A waveguide of width 3 with three bulges

x | 0 | 3 | 6 | 8 | 10 | 13 | 19 | 21 | 27 | 28 | 31 | 35 | 37
ceiling | 3 | −1 | 2 | 3 | 1 | 0 | 2 | 0 | 1 | 0 | −1 | −2 | −3
floor | 0 | −2 | −1 | −1 | −2 | −1 | 0 | −2 | −4 | −5 | −5 | −7 | −6

Two hard walls run straight between these heights, and level beyond them. Bound the eigenvalues λₙ of −∇² below the continuum.

Bounds are rounded outwards (lower ones down, upper ones up), and all levels with the potential V are rounded down. Gaps and percentages come from the printed numbers.

The continuum's edge is π²/9 = 1.096623. A cross-section of width w costs at least V = π²/w², so the lowest level of −f″ + Vf is a lower bound. Trial states f(x) times the local transverse ground state instead see W = V + (π²(a² + ab + b²)/3 + (a − b)²/4)/w², where a and b are the floor's and ceiling's slopes. So every level of −f″ + Wf is an upper bound (Born–Huang).

x | w | a, b | Ww²
0 to 3 | 3 to 1 | −2/3, −4/3 | 55π²/27 + 1/9 = 20.22
3 to 6 | 1 to 3 | 1/3, 1 | 40π²/27 + 1/9 = 14.73
6 to 8 | 3 to 4 | 0, 1/2 | 13π²/12 + 1/16 = 10.75
8 to 10 | 4 to 3 | −1/2, −1 | 19π²/12 + 1/16 = 15.69
10 to 13 | 3 to 1 | 1/3, −1/3 | 28π²/27 + 1/9 = 10.35
13 to 19 | 1 to 2 | 1/6, 1/3 | 115π²/108 + 1/144 = 10.52
19 to 21 | 2 | −1, −1 | 2π² = 19.74
21 to 27 | 2 to 5 | −1/3, 1/6 | 37π²/36 + 1/16 = 10.21
27 to 28 | 5 | −1, −1 | 2π² = 19.74
28 to 31 | 5 to 4 | 0, −1/3 | 28π²/27 + 1/36 = 10.26
31 to 35 | 4 to 5 | −1/2, −1/4 | 55π²/48 + 1/64 = 11.32
35 to 37 | 5 to 3 | 1/2, −1/2 | 13π²/12 + 1/4 = 10.94

At the energy edge − κ², the solution that decays on the left starts with f′/f = κ. By Sturm, a level lies lower exactly if f has a node or ends with f′/f < −κ. In unit steps, integrate with each step's least V at κ = 0.78, and with its largest W at κ = 0.66. The integration carries unrounded values.

to x | w there | least V | f′/f | largest W | f′/f
1 | 7/3 | 1.097 | 0.780 | 3.713 | 1.700
2 | 5/3 | 1.813 | 1.107 | 7.278 | 2.566
3 | 1 | 3.553 | 1.727 | 20.216 | 4.4
4 | 5/3 | 3.553 | 1.750 | 14.733 | 3.752
5 | 7/3 | 1.813 | 1.199 | 5.304 | 2.170
6 | 3 | 1.097 | 0.853 | 2.706 | 1.464
7 | 7/2 | 0.806 | 0.643 | 1.195 | 0.853
8 | 4 | 0.617 | 0.474 | 0.878 | 0.588
9 | 7/2 | 0.617 | 0.411 | 1.281 | 0.741
10 | 3 | 0.806 | 0.509 | 1.743 | 0.998
11 | 7/3 | 1.097 | 0.714 | 1.900 | 1.100
12 | 5/3 | 1.813 | 1.098 | 3.725 | 1.726
13 | 1 | 3.553 | 1.727 | 10.346 | 3.109
14 | 7/6 | 7.251 | 2.595 | 10.516 | 3.139
15 | 4/3 | 5.552 | 2.254 | 7.726 | 2.660
16 | 3/2 | 4.386 | 1.979 | 5.915 | 2.296
17 | 5/3 | 3.553 | 1.757 | 4.674 | 2.008
18 | 11/6 | 2.936 | 1.573 | 3.786 | 1.774
19 | 2 | 2.467 | 1.416 | 3.129 | 1.579
20 | 2 | 2.467 | 1.407 | 4.935 | 2.058
21 | 2 | 2.467 | 1.407 | 4.935 | 2.067
22 | 5/2 | 1.579 | 1.083 | 2.552 | 1.411
23 | 3 | 1.097 | 0.835 | 1.633 | 1.036
24 | 7/2 | 0.806 | 0.639 | 1.134 | 0.762
25 | 4 | 0.617 | 0.473 | 0.833 | 0.537
26 | 9/2 | 0.487 | 0.320 | 0.638 | 0.333
27 | 5 | 0.395 | 0.168 | 0.504 | 0.124
28 | 5 | 0.395 | 0.061 | 0.790 | 0.221
29 | 14/3 | 0.395 | −0.033 | 0.471 | 0.015
30 | 13/3 | 0.453 | −0.071 | 0.547 | −0.103
31 | 4 | 0.526 | −0.037 | 0.641 | −0.137
32 | 17/4 | 0.546 | 0.021 | 0.708 | −0.105
33 | 9/2 | 0.487 | 0.020 | 0.627 | −0.155
34 | 19/4 | 0.437 | −0.031 | 0.559 | −0.311
35 | 5 | 0.395 | −0.132 | 0.502 | −0.713
36 | 4 | 0.395 | −0.264 | 0.684 | −2.363
37 | 3 | 0.617 | −0.189 | 1.216 | node

The first ends above −0.78 with no node, so no level is below 0.4882. The second has a node, so λ₁ ≤ 0.6611. These and finer steps give these levels, where with V only the first is a bound:

step | levels with V | with W
1 | 0.4964, 0.6031, 0.8339, 0.9020, 1.0654 | 0.6538, 0.7915, 1.0209
1/4 | 0.5208, 0.6337, 0.8809, 0.9799 | 0.6199, 0.7413, 0.9573
1/32 | 0.5285, 0.6439, 0.8957, 1.0073 | 0.6107, 0.7286, 0.9404

Cutting off a lead 1.5 widths down with a Robin wall of coefficient κ leaves a tail that costs at least its threshold minus κ². So λₙ is at least the smaller of that and the cut region's n-th level, which finite elements bound by Lehmann–Goerisch. The same functions, with tails that decay at the rate κ, give upper bounds. Binding is the edge minus the upper bound.

n | κ | lower | upper | binding/edge | gap/binding
1 | 0.7118 | 0.589719 | 0.589721 | 46.2% | 0.00039%
2 | 0.63 | 0.699549 | 0.699550 | 36.2% | 0.00025%
3 | 0.4384 | 0.904317 | 0.904318 | 17.5% | 0.00052%

Neumann cuts at x = 0 and 37 leave level 4 at or above 1.140, so exactly three levels lie below the edge. Of the binding energies of the first three, in steps of 1/32, V gives 112%, 114% and 104%, and W gives 96%, 93% and 81%. The stepped V also has one spurious level.